Temple and Schur bounds for Mn₄Cu as a 5-site fragment of the triangular lattice

Sites 1, 2, 4, 5 are Mn²⁺ (s = 5/2); site 3 is Cu²⁺ (s = 1/2). H = Σ J Sᵢ·Sⱼ over 6 bonds (model values, cm⁻¹):
J = 25 on 3–5
J = 20 on 1–3, 2–3, 3–4
J = 1 on 1–2, 2–4
Bound E(S), the lowest energy of total spin S, and find the ground state's spin.

Bounds are rounded outwards (lower ones down, upper ones up), and the squared elements w and the terms of Schur's sum are rounded up. Errors and differences come from the printed numbers.

With S(…) summing spins, H is H₀ = S(1,4)·S₂ + 20 S(1,2,4,5)·S₃ plus V = 5 S₃·S₅. If S(1,4), S(1,2,4) and S(1,2,4,5) have spins a, b and c, H₀ has Kambe's levels ε = −0.5 a(a+1) + 0.5 b(b+1) − 10 c(c+1) + 10 S(S+1) − 11.875. Also 5 S₃·S₅ ≥ −5×(1/2)×(5/2 + 1) = −8.75.

By Weyl, a sector's nth level is at least its nth ε − 8.75; ρ is this bound for n = 2. Its first Kambe state has ⟨H⟩ = η ≥ E, where each bond of V adds J × projection factors × the dot product of the groups it joins. V's squared elements w to other states follow from 6j symbols, and only nonzero ones are listed. Temple gives E ≥ η − Σw/(ρ − η) if η < ρ. The Schur complement gives E ≥ L if L < ρ and Σ w/(ε − 8.75 − L) ≤ η − L.

S = 19/2, 4 multiplets: (a, b, c) = (5, 15/2, 10) at ε = −97.5, (5, 13/2, 9) at 95, (4, 13/2, 9) at 100, (5, 15/2, 9) at 102.5.
  η = −97.5 + 5×(1/4)×(−11/2) = −104.375, and ρ = 86.25.
  To (5, 15/2, 9) at 102.5: w = 5²×63/64 < 24.61
  Temple: E ≥ −104.375 − 24.61/190.625 ≥ −104.505.
  Schur: L = −104.4992 works, as 24.61/198.2492 ≤ 0.12414 ≤ 0.1242.

S = 17/2, 9 multiplets: (a, b, c) = (5, 13/2, 9) at ε = −95, (4, 13/2, 9) at −90, (5, 15/2, 9) at −87.5, (5, 11/2, 8) at 78.5, …
  η = −95 + 5×(5/18)×(−5) = −1835/18, between −101.9445 and −101.9444, and ρ = −98.75.
  To (5, 13/2, 8) at 85: w = 5²×1235/1296 < 23.83
  Temple: E ≥ −101.9445 − 23.83/3.1944 ≥ −109.405, worse than Weyl's −103.75.
  Schur: L = −102.079 works, as 23.83/178.329 ≤ 0.1337 ≤ 0.1345.

Diagonalization certifies −104.4915 ≤ E(19/2) ≤ −104.4914. Errors from that upper end, relative to η − E ≈ −104.375 + 104.4914 = 0.1164, with Schur and Ritz keeping the lowest Kambe states exactly:
  Weyl: ≥ −106.25 (1511%)
  Temple: ≥ −104.505 (12%)
  1 to 3 states: ≥ −104.4992 (6.7%), ≤ −104.375 (100%)
Second-order perturbation theory, −104.375 − 24.61/200 ≈ −104.4981, is too low by 5.8% of η − E.

For other spins Weyl gives E(15/2) ≥ −100.25 from (5, 11/2, 8), E(13/2) ≥ −95.75 from (5, 9/2, 7), E(11/2) ≥ −90.25 from (5, 7/2, 6), and no less for the rest. So S = 19/2 is lowest, by between −102.079 + 104.4914 = 2.4124 and −101.9444 + 104.4915 = 2.5471 cm⁻¹.